Frustrating spins 1/2 on a square cupola

All 12 sites have spin s = 1/2. H = Σ J Sᵢ·Sⱼ over 20 bonds:
J = 1 on 1–2, 1–8, 1–9, 2–3, 3–4, 3–10, 4–5, 5–6, 5–11, 6–7, 7–8, 7–12
J = x on 2–9, 4–10, 6–11, 8–12, 9–10, 9–12, 10–11, 11–12
As x rises from 0, bound the first point x* at which the ground state's total spin changes.

Bounds are rounded outwards (lower ones down, upper ones up), and the intercepts and slopes of the states' lines are rounded up. Percentages come from the printed bounds.

Write H = A + xB. For x ≤ 0, Lieb–Mattis applies to the sublattices {1,3,5,7} and {2,4,6,8…12}, of spins 4×1/2 = 2 and 8×1/2 = 4, so S = 2. Let E be the lowest energy with S = 2, and F that of the other 6 sectors. Certified diagonalization (<0.1 s) gives, at x = 0:
S | multiplets | energy ≥ | slope ⟨B⟩ ≤
0 | 132 | −4.391 | 0.527
1 | 297 | −4.521 | 0.697
2 | 275 | −4.801 | 1.599
3 | 154 | −3.372 | 1.751
4 | 54 | −1.557 | 1.848
5 | 11 | 0.633 | 1.934
The one sector left out has energy ≥ 2.999.

Split B into solvable pieces, with S(…) summing spins:
  S₉·S(2,10) ≥ −(1/2)×(1 + 1) = −1; likewise S₁₀·S(4,11), S₁₁·S(6,12) and S₁₂·S(8,9)
So B ≥ −4×1 = −4. By Weyl, F ≥ −4.521 − 4x while E's state at x = 0 gives E ≤ −4.8 + 1.599x, so x* ≥ 0.279/5.599 ≥ 0.0498.

E and F are concave, so they lie above their chords and below their states' lines ⟨A⟩ + x⟨B⟩. The spin holds while one of E's lines is under F's chords, and has changed once one of F's lines is under E's chords. A coarse scan first finds the spin changed at x = 0.5, so start there.
x = 0.5: E ≥ −4.12 with line −4.607 + 0.976x, and F ≥ −5.044 (S = 0) with line −3.893 − 2.3x.
  −4.8 + 1.599x minus F's chord is −0.279 at 0 and 1.0435 at 0.5, so x* ≥ 0.5×0.279/1.3225 ≥ 0.10.
  −3.893 − 2.3x minus E's chord is 0.908 at 0 and −0.923 at 0.5, so x* ≤ 0.5×0.908/1.831 ≤ 0.25.
x = 0.2: E ≥ −4.495 with line −4.784 + 1.45x, and F ≥ −4.471 (S = 1) with line −4.316 − 0.769x.
  [0, 0.2] is safe: at worst, at 0.2, −4.494 < −4.471.
  −4.784 + 1.45x minus F's chord is −0.023 at 0.2 and 0.985 at 0.5, so x* ≥ 0.2 + 0.3×0.023/1.008 ≥ 0.2068.
  −4.316 − 0.769x minus E's chord is 0.0252 at 0.2 and −0.5805 at 0.5, so x* ≤ 0.2 + 0.3×0.0252/0.6057 ≤ 0.2125.
x = 0.215: E ≥ −4.4729 with line −4.7812 + 1.4343x, and F ≥ −4.4822 (S = 1) with line −4.3145 − 0.7794x.
  −4.7812 + 1.4343x minus F's chord is −0.02334 at 0.2 and 0.0093745 at 0.215, so x* ≥ 0.2 + 0.015×0.02334/0.0327145 ≥ 0.2107.
  −4.3145 − 0.7794x minus E's chord is 0.02462 at 0.2 and −0.009171 at 0.215, so x* ≤ 0.2 + 0.015×0.02462/0.033791 ≤ 0.2110.

So 0.2107 ≤ x* ≤ 0.2110. The width is 0.14% of the lower end, and Weyl's bound reached 24% of that end. To first order in x, S = 1 would cross at (−4.521 + 4.801)/(1.599 − 0.697) ≈ 0.310. Classical spins start to cant near 0.131. Further diagonalization finds a ground state with S = 1 at x = 0.212; S = 0 at x = 0.5, 1, 1.5, 2, 3, 5 and 10.